Proving the ground-state spin of a triangular bipyramid as the repulsion varies

The five sites have one orbital each, and the nine bonds are 1–2–3–4, 1–3, 1–4, 1–5, 2–4, 2–5 and 3–5. The Hamiltonian is H = −t Σ hᵢⱼ + U Σ nᵢ↑nᵢ↓ + V Σ (nᵢ − 1)(nⱼ − 1), where hᵢⱼ = Σσ (c†ᵢσ cⱼσ + h.c.) hops along a bond. Here t = −1 and V = 2 on the bonds, so energies are in units of |t|.

E(S) is the finite model's lowest energy with three electrons and total spin S. Which spin is lowest at each point of 2 ≤ U ≤ 6?

Lower bounds are rounded down (after a tiny safety margin that can shift even round values), intervals where the spin is proved are rounded inwards, and those that contain a crossing outwards. Percentages come from the printed intervals.

The one-electron levels are −1.646, −1 (twice), 0 and 3.646, so three free electrons leave an open shell, with one in the two orbitals at −1. Values on a grid prove nothing in between, but each E is a minimum of functions linear in U, and so is concave. It therefore lies above the chord through any two lower bounds, between their points, and below the straight line ⟨H(U)⟩ of any one trial state, whose slope is that state's number of doubly occupied sites. The lower bounds below come from verified Cholesky factorizations (the numbers of multiplets are 40 for S = 1/2 and 10 for S = 3/2; 0.08 s in all), and the lines from the lowest state at each point, rounded upwards.

U | E(1/2) ≥ | line above E(1/2) | E(3/2) ≥ | line above E(3/2)
2 | −3.0001 | −4.3333 + 0.6667U | −2.4495 | −2.4494
3.75 | −2.4472 | −2.7832 + 0.0897U | −2.4495 | −2.4494
3.8 | −2.4429 | −2.7683 + 0.0857U | −2.4495 | −2.4494
4 | −2.4271 | −2.7174 + 0.0726U | −2.4495 | −2.4494
6 | −2.3400 | −2.5075 + 0.028U | −2.4495 | −2.4494

Between U = 3.75 and 2, the chord under E(1/2) minus the line −2.4494 above E(3/2) goes from 0.0022 to −0.5507, which gives S = 3/2 from 3.75 down to 3.744. The points were chosen one at a time, each near the middle of a long stretch that was still open. Using every interval's chords and the lines from its two ends, they decide this much:

point added | proved | share of the range left open
2 and 6 | S = 1/2 on (2, 2.82); S = 3/2 on (5.34, 6) | 63%
4 | S = 1/2 on (2, 3.69); S = 3/2 on (3.93, 6) | 6.0%
3.8 | S = 1/2 on (2, 3.71); S = 3/2 on (3.78, 6) | 1.8%
3.75 | S = 1/2 on (2, 3.72); S = 3/2 on (3.744, 6) | 0.60%

The doublet and the quartet cross somewhere in 3.720 ≤ U ≤ 3.744. At U = 3.75 their lines' slopes are 0.0897 and 0, so raising U favours the quartet.